Intermediate Hamiltonians for the exponential-cosine screened Coulomb potential

In the continuum in three dimensions, H = −½∇² + V(r) in atomic units, with V(r) = −e^(−0.05r) cos(0.05r)/r. Bound the lowest level E with ℓ = 0 and with ℓ = 1, by splitting off a solvable Coulomb Hamiltonian H₀ and projecting the rest on N functions. Errors, in brackets, are relative to the binding energy.

Bounds are rounded outwards (lower ones down, upper ones up), and the Sturmians' κ and Z in the safe direction. Errors come from the printed numbers.

Write H = H₀ + W with W > 0. By Cauchy–Schwarz, W ≥ Σ|i⟩(B⁻¹)ᵢⱼ⟨j| for any N functions, where Bᵢⱼ = ⟨i|1/W|j⟩. Bazley takes H₀'s lowest eigenstates, so the levels are bounded below by those of an N×N matrix, but capped at the first level of H₀ that is left out. Ritz's upper bound uses ⟨i|W|j⟩ in place of B⁻¹. Integrals and eigenvalues are enclosed in interval arithmetic, and errors are measured from the middle of a validated node count's interval. The tables give that matrix's lowest eigenvalue, the cap, and the resulting bounds.

For ℓ = 0, −0.450117467 < E < −0.450117466, and the next level is between −0.07644960 and −0.07644959. The base potential −1/r leaves W = 1/r − cos(0.05r)e^(−0.05r)/r. H₀'s levels begin −0.5, −1/8 and −1/18, and its first two reduced radial functions are r e^(−r) and (1 − r/2)r e^(−r/2). In the first, ⟨1/W⟩ ≈ 20.0472337, whose inverse 0.049882194 replaces ⟨W⟩ = 35281/707281 ≈ 0.0498826. For N = 2, with normalized functions, B ≈ [[20.047234, −0.044629914], [−0.044629914, 20.600690]] and B⁻¹ ≈ [[0.049882434, 0.00010806671], [0.00010806671, 0.048542298]].
N | matrix's lowest | cap | lower | Ritz | lower, next level
1 | −0.450117806 | −1/8 | −0.45011781 (0.000076%) | −0.450117421 (0.000010%) | −0.1250 (64%)
2 | −0.450117597 | −1/18 | −0.45011760 (0.000030%) | −0.450117453 (3.0×10⁻⁶%) | −0.0764577 (0.011%)
3 | −0.450117567 | −1/32 | −0.45011757 (0.000023%) | −0.4501174574 (2.0×10⁻⁶%) | −0.0764526 (0.0039%)

Bound Coulomb states are not complete, but the Sturmians Sₙ, which are r e^(−κr) times Laguerre polynomials orthonormal in the weight 1/r, are. With a base −Z/r, they make H₀ + ½κ² diagonal, with entries κ(n + 1) − Z for n = 0, 1, …. Projecting W on Sₙ/r then proves E ≥ −½κ² if that diagonal plus B⁻¹ is positive, and no omitted entry is negative. Any Z ≥ 1 keeps W positive, and Z is taken about as large as the omitted entries allow. The Ritz column uses its own κ, at which −½κ² is its result. For N = 1, κ = 0.948822 and Z = 1.89 give the entries −0.941178 and 0.007644, and B⁻¹ ≈ 0.94117854 lifts the first to 5.4×10⁻⁷. For N = 2, κ = 0.948807194 and Z = 2.8 give the entries −1.851192806, −0.902385612 and 0.046421582. Then B ≈ [[0.54000297404, 0.010498448916], [0.010498448916, 0.52585113972]], and the sum [[0.001367904594, −0.03698577889], [−0.03698577889, 1.000031665]] has determinant 6.9×10⁻¹¹.
N | κ | Z | lower | Sturmian Ritz | time
1 | 0.948822 | 1.89 | −0.450132 (0.0032%) | −0.4486 (0.34%) | 50 ms
2 | 0.948807194 | 2.8 | −0.450117546 (0.000018%) | −0.4501140 (0.00077%) | 0.1 s
From below, two Sturmians beat the best result with three bound states.

For ℓ = 1, −0.076059013 < E < −0.076059012, and the next level is between −0.01092934 and −0.01092932. With the base −1/r, H₀'s levels begin −1/8, −1/18 and −1/32, and its first two reduced radial functions are r²e^(−r/2) and (1 − r/6)r²e^(−r/3). In the first, ⟨1/W⟩ ≈ 20.435185, whose inverse 0.04893521 replaces ⟨W⟩ ≈ 0.0489514. For N = 2, with normalized functions, B ≈ [[20.435185, −0.34004464], [−0.34004464, 22.334613]] and B⁻¹ ≈ [[0.04894761, 0.0007452277], [0.0007452277, 0.04478490]].
N | matrix's lowest | cap | lower | Ritz | lower, next level
1 | −0.07606479 | −1/18 | −0.0760648 (0.0076%) | −0.076048 (0.014%) | −0.0556 (409%)
2 | −0.07606090 | −1/32 | −0.0760609 (0.0025%) | −0.0760576 (0.0019%) | −0.0313 (186%)
3 | −0.07606022 | −0.02 | −0.0760603 (0.0017%) | −0.07605834 (0.00088%) | −0.0200 (83%)
4 | −0.076059988 | −1/72 | −0.07605999 (0.0013%) | −0.07605853 (0.00063%) | −0.0139 (27%)
6 | −0.076059818 | −1/128 | −0.07605982 (0.0011%) | −0.07605866 (0.00046%) | −0.0109309 (0.014%)

With Sturmians, the entries are κ(n + 2) − Z. For N = 1, κ = 0.3915 and Z = 1.17 give the entries −0.387 and 0.0045, and B⁻¹ ≈ 0.387120 lifts the first to 0.00012. For N = 2, κ = 0.390054 and Z = 1.56 give the entries −0.779892, −0.389838 and 0.000216. Then B ≈ [[1.26219992, 0.168072411], [0.168072411, 1.15462854]], and the sum [[0.02803563, −0.1176052], [−0.1176052, 0.4933605]] has determinant 6.9×10⁻⁷.
N | κ | Z | lower | Sturmian Ritz | time
1 | 0.3915 | 1.17 | −0.07664 (0.76%) | −0.0680 (11%) | 80 ms
2 | 0.390054 | 1.56 | −0.076072 (0.017%) | −0.07550 (0.73%) | 0.2 s
3 | 0.39002386 | 1.95 | −0.07605931 (0.00039%) | −0.076032 (0.036%) | 0.3 s
From below, three Sturmians beat the best result with six bound states.